3-state Potts model on the diamond lattice, with J₁, J₂ and J₄

The infinite diamond lattice has sites (0,0,0), (1,1,1), repeated with periods (2,2,0), (2,0,2) and (0,2,2), with metric R² = x² + y² + z². Each site has one of 3 colours s, and H = Σ J δ(sᵢ, sⱼ), counting each pair once, with couplings labelled by symmetry class.

class | R² | example | pairs per site
1 | 3 | (0,0,0) to (1,1,1) | 2
2 | 8 | (0,0,0) to (2,2,0) | 6
4 | 16 | (0,0,0) to (4,0,0) | 3

Bound the ground-state energy per site, E₀, for (J₁, J₂, J₄) = (5, 5, 1), (−4, 4, 1), (1, 1, 1), (5, 1, −1), (−3, 1, 1) and (−20, 5, −2).

With spatial averages P = ⟨δ(sᵢ, sⱼ)⟩, the energy per site is E = 2J₁P₁ + 6J₂P₂ + 3J₄P₄. An inequality that holds in every state of a small cluster can be averaged over all the cluster's symmetry images. That makes it a linear constraint on these moments in any configuration, periodic or not. Below, a, b, c, … are the values on a cluster's sites, in order, and brackets give the classes of their pairs. Each step adds a constraint that the last optimum violates, and minimizes E again. The steps were picked from a wider search, with the final certificate known.

For (5, 5, 1), E = 10P₁ + 30P₂ + 3P₄. Term by term, E ≥ 0 at the moments (P₁, P₂, P₄) = (0, 0, 0).
On the regular tetrahedron a (0,0,0), b (−2,2,0), c (−2,0,2), d (0,2,2) [all pairs in class 2], unit weights give ⟨Σ N²⟩ = 4 + 12P₂ ≥ 4+1+1, or L₁ = −1 + 6P₂ ≥ 0. Here N is the total weight of the sites of one colour, and 3 integers with a given sum have the least Σ N² when as equal as possible. It was −1 at the last optimum; now linear programming gives E ≥ 5 at (0, 1/6, 0).
On the tetrahedron a (0,0,0), b (2,2,0), c (1,1,1), d (2,0,2) [ac, bc, cd in class 1; ab, ad, bd in 2], unit weights give ⟨Σ N²⟩ = 4 + 6P₁ + 6P₂ ≥ 4+1+1, or L₂ = −1 + 3P₁ + 3P₂ ≥ 0. It was −1/2; now E ≥ 20/3 at (1/6, 1/6, 0).
On the square a (2,−2,0), b (0,0,0), c (4,0,0), d (2,2,0) [ab, ac, bd, cd in 2; ad, bc in 4], unit weights give ⟨Σ N²⟩ = 4 + 8P₂ + 4P₄ ≥ 4+1+1, or L₃ = −1 + 4P₂ + 2P₄ ≥ 0. It was −1/3; now E ≥ 43/6 at (1/6, 1/6, 1/6).
On the centred tetrahedron a (0,0,0), b (2,2,0), c (1,1,1), d (2,0,2), e (0,2,2) [ac, bc, cd, ce in 1; ab, ad, ae, bd, be, de in 2], unit weights give ⟨Σ N²⟩ = 5 + 8P₁ + 12P₂ ≥ 4+4+1, or L₄ = −1 + 2P₁ + 3P₂ ≥ 0. It was −1/6; now E ≥ 8 at (1/4, 1/6, 1/6).
On a (2,−2,0), b (0,0,0), c (4,0,0), d (2,2,0), e (2,0,2) [ab, ac, ae, bd, be, cd, ce, de in 2; ad, bc in 4], unit weights give ⟨Σ N²⟩ = 5 + 16P₂ + 4P₄ ≥ 4+4+1, or L₅ = −1 + 4P₂ + P₄ ≥ 0. It was −1/6; now E ≥ 17/2 at (1/4, 1/6, 1/3).
The certificate is E − 17/2 = (1/2)L₁ + 5L₄ + 3L₅, in which no term is negative. From above, a search of periodic cells suggests colour 1 where 2x + z ≡ 0, 5 mod 6; colour 2 for 1, 2; otherwise colour 3 (6-site cell). Per cell 3 of 12, 6 of 36 and 6 of 18 pairs are alike, which matches the optimum, so E₀ = 17/2.
Relative to the ordering energy (a uniformly random configuration’s energy minus this one’s), 43/3 − 17/2 = 35/6, the gap went 146%, 60%, 31%, 23%, 8.6%, 0, and dropping one constraint reopens it to 8.6% (L₁), 14% (L₄) or 8.6% (L₅). For general couplings the multipliers are (2J₂ − J₁ − 4J₄)/2 on L₁, J₁ on L₄ and 3J₄ on L₅. Varying J₂ alone, the proof holds for J₂ ≥ 9/2. Below 9/2 the structure is beaten by colour 1 where 4x + 3y − 2z ≡ 0, 2, 6, 9, 13, 15, 19, 20 mod 24; colour 2 for 3, 4, 8, 10, 14, 17, 21, 23; otherwise colour 3 (24-site cell), with moments (1/8, 1/4, 0).

For (−4, 4, 1), E = −8P₁ + 24P₂ + 3P₄. With L₁ to L₅, E ≥ −3 at (1, 1/6, 1/3).
On (0,0,0), (2,2,0), (1,1,1) [ac, bc in 1; ab in 2], weights 1, 1, −1 give ⟨Σ N²⟩ = 3 − 4P₁ + 2P₂ ≥ 1, or L₆ = 1 − 2P₁ + P₂ ≥ 0. It was −5/6; now E ≥ 1/3 at (7/12, 1/6, 1/3).
On the sites of L₂, weights 1, 1, −1, 1 give ⟨Σ N²⟩ = 4 − 6P₁ + 6P₂ ≥ 1+1, or L₇ = 1 − 3P₁ + 3P₂ ≥ 0. It was −1/4; now E ≥ 1 at (1/2, 1/6, 1/3).
The certificate is E − 1 = (2/3)L₁ + 3L₅ + (8/3)L₇. Take colour 1 where x − z ≡ 0 mod 3; colour 2 for 2; otherwise colour 3 (6-site cell). Per cell 6 of 12, 6 of 36 and 6 of 18 pairs are alike, which matches the optimum, so E₀ = 1.
Relative to the ordering energy, 19/3 − 1 = 16/3, the gap went 75%, 13%, 0, and dropping one constraint reopens it to 7.5% (L₁), 9.4% (L₅) or 13% (L₇). The simpler choice of colour 1 where x + y − z ≡ 0, 1 mod 8; otherwise colour 2 (4-site cell) has moments (3/4, 1/2, 0), so the certificate's nonzero terms are L₁ = 2, L₅ = 1 and L₇ = 1/4, and it lies (2/3)·2 + 3·1 + (8/3)·(1/4) = 5 above the lower bound.

For (1, 1, 1), E = 2P₁ + 6P₂ + 3P₄. With L₁ to L₇, E ≥ 7/4 at (1/8, 1/4, 0).
The certificate is E − 7/4 = L₄ + (3/4)L₅ + (9/4)P₄. Take colour 1 where 4x + 3y − 2z ≡ 0, 2, 6, 9, 13, 15, 19, 20 mod 24; colour 2 for 3, 4, 8, 10, 14, 17, 21, 23; otherwise colour 3 (24-site cell). Per cell 6 of 48, 36 of 144 and 0 of 72 pairs are alike, which matches the optimum, so E₀ = 7/4.
Relative to the ordering energy, 11/3 − 7/4 = 23/12, dropping one constraint reopens the gap to 4.3% (L₄). Dropping just L₅ costs nothing. As P₁ = 1/8 + (1/2)L₄ − (3/8)L₅ + (3/8)P₄, any configuration within ε of E₀ has 1/8 − (1/2)ε ≤ P₁ ≤ 1/8 + (1/2)ε.

For (5, 1, −1), E = 10P₁ + 6P₂ − 3P₄. With L₁ to L₇, E ≥ −1 at (0, 1/3, 1).
On a (1,−1,−1), b (0,0,0), c (4,0,0), d (2,2,0), e (1,1,1), f (2,0,2) [ab, be, de, ef in 1; ae, bd, bf, cd, cf, df in 2; ac, ad, af, ce in a further class 3, with R² = 11; bc in 4], weights 1, 2, −1, 1, 1, 1 give ⟨Σ N²⟩ = 9 + 12P₁ + 8P₂ − 4P₄ ≥ 4+4+1, or L₈ = 3P₁ + 2P₂ − P₄ ≥ 0. It was −1/3; now E ≥ 0 at (0, 1/3, 2/3).
The certificate is E = 3L₈ + P₁. Take colour 1 where z ≡ 0 mod 3; colour 2 for 1; otherwise colour 3 (6-site cell). Per cell 0 of 12, 12 of 36 and 12 of 18 pairs are alike, which matches the optimum, so E₀ = 0.
Relative to the ordering energy, 13/3, the gap went 23%, 0, and dropping one constraint reopens it to 23% (L₈). For general couplings the multipliers are 2J₂ + 2J₄ on L₄, −3J₄ on L₈ and 2J₁ − 4J₂ + 5J₄ on P₁. Varying J₂ alone, the proof holds for 1 ≤ J₂ ≤ 5/4.

For (−3, 1, 1), E = −6P₁ + 6P₂ + 3P₄. With L₁ to L₈, E ≥ −2 at (2/3, 1/3, 0).
On the sites of L₄, weights 1, 1, −2, 1, 1 give ⟨Σ N²⟩ = 8 − 16P₁ + 12P₂ ≥ 1+1, or L₉ = 3 − 8P₁ + 6P₂ ≥ 0. It was −1/3; now E ≥ −15/8 at (9/16, 1/4, 0).
On a (0,−2,−2), b (2,0,−2), c (1,−1,−1), d (2,−2,0), e (0,0,0), f (4,0,0), g (2,2,0), k (3,−1,1), l (1,1,1), m (4,−2,2), o (2,0,2), p (0,2,2), with [ab] for δ(a, b), add these lines, whose means follow the arrows:
  −2([bc] + [cd] + [ce] + [dk] + [el] + [fk] + [gl] + [ko] + [lo]) − 4([ac] + [km] + [lp]) → −30P₁
  3([de] + [do] + [eo]) + 2([ab] + [ad] + [ae] + [bd] + [be] + [df] + [dm] + [eg] + [ep] + [fm] + [fo] + [go] + [gp] + [mo] + [op]) + [bf] + [bg] + [fg] → 42P₂
  2([bo] + [dg] + [ef]) → 6P₄
Over 3¹² states the least sum is −6, so L₁₀ = 1 − 5P₁ + 7P₂ + P₄ ≥ 0. It was −1/16; now E ≥ −24/13 at (15/26, 7/26, 0).
The certificate is E + 24/13 = (6/13)L₉ + (6/13)L₁₀ + (33/13)P₄. Take colour 1 at (0,0,0), (1,1,1); colour 2 at (0,2,2), (1,3,3); otherwise colour 3, with periods (2,0,2), (2,4,−2), (−2,4,2) (8-site cell). Per cell 10 of 16, 16 of 48 and 0 of 24 pairs are alike, and the moments are (5/8, 1/3, 0), so −24/13 ≤ E₀ ≤ −7/4. The gap, (6/13)·(5/24) = 5/52, comes from L₁₀ = 5/24. The search did not close it.
Relative to the ordering energy, 1 + 7/4 = 11/4, the gap went 9.1%, 4.5%, 3.5%, and dropping one constraint widens it to 9.1% (L₉) or 4.5% (L₁₀). The simpler choice of colour 1 where x + y − z ≡ 0, 1 mod 8; otherwise colour 2 (4-site cell) has moments (3/4, 1/2, 0), so the certificate's nonzero term is L₁₀ = 3/4, and it lies (6/13)·(3/4) = 9/26 above the lower bound.

For (−20, 5, −2), E = −40P₁ + 30P₂ − 6P₄. With L₁ to L₁₀, E ≥ −21 at (3/4, 1/2, 1).
On the sites of L₈, weights −1, 2, −1, 1, −1, 1 give ⟨Σ N²⟩ = 9 − 12P₁ + 8P₂ − 4P₄ ≥ 1, or L₁₁ = 2 − 3P₁ + 2P₂ − P₄ ≥ 0. It was −1/4; now E ≥ −20 at (1/2, 1/6, 5/6).
On a (−1,1,−1), b (0,0,0), c (−2,2,0), d (2,2,0), e (−1,−1,1), f (1,1,1), g (−1,3,1), k (−2,0,2), l (2,0,2), m (0,2,2), o (−1,1,3), add:
  −2([ab] + [ac] + [be] + [cg] + [ek] + [gm] + [ko] + [mo]) − 4([bf] + [df] + [fl] + [fm]) → −32P₁
  2([bd] + [bl] + [bm] + [dl] + [dm] + [lm]) + [ae] + [af] + [bc] + [bk] + [cm] + [ef] + [fg] + [fo] + [go] + [km] → 22P₂
  −2([ao] + [cd] + [eg] + [kl]) → −8P₄
Over 3¹¹ states the least sum is −18, so L₁₂ = 9 − 16P₁ + 11P₂ − 4P₄ ≥ 0. It was −1/2; now E ≥ −77/4 at (1/2, 1/6, 17/24).
On a cluster of 11 sites, optimized weights (not listed), checked on all 3¹¹ states, give L₁₃ = 37 − 75P₁ + 63P₂ − 15P₄ ≥ 0. It was −5/8; now E ≥ −1073/56 at (61/112, 19/84, 233/336).
The certificate is E + 1073/56 = (97/56)L₉ + (27/28)L₁₂ + (1/7)L₁₃. Take colour 1 where 5x − z ≡ 0, 2, 6, 20 mod 24; colour 2 for 12, 16, 18, 22; otherwise colour 3 (24-site cell). Per cell 24 of 48, 24 of 144 and 48 of 72 pairs are alike, and the moments are (1/2, 1/6, 2/3), so −1073/56 ≤ E₀ ≤ −19. The gap, (27/28)·(1/6) = 9/56, comes from L₁₂ = 1/6. The search did not close it.
Relative to the ordering energy, −16/3 + 19 = 41/3, the gap went 15%, 7.3%, 1.8%, 1.2%, and dropping one constraint widens it to 4.9% (L₉), 4.7% (L₁₂) or 1.8% (L₁₃). The simpler choice of colour 1 at (−1,1,−1), (0,0,0), (4,0,0), (1,1,1), (5,1,1), (0,2,2); colour 2 at (3,3,1), (−2,0,2), (2,0,2), (−1,1,3), (3,1,3), (4,0,4); otherwise colour 3, with periods (0,4,0), (6,2,0), (0,2,6) (18-site cell) has moments (7/12, 5/18, 5/9), so the certificate's nonzero terms are L₁₂ = 1/2 and L₁₃ = 29/12, and it lies (27/28)·(1/2) + (1/7)·(29/12) = 139/168 above the lower bound.

The searches whose results were kept took 4 s.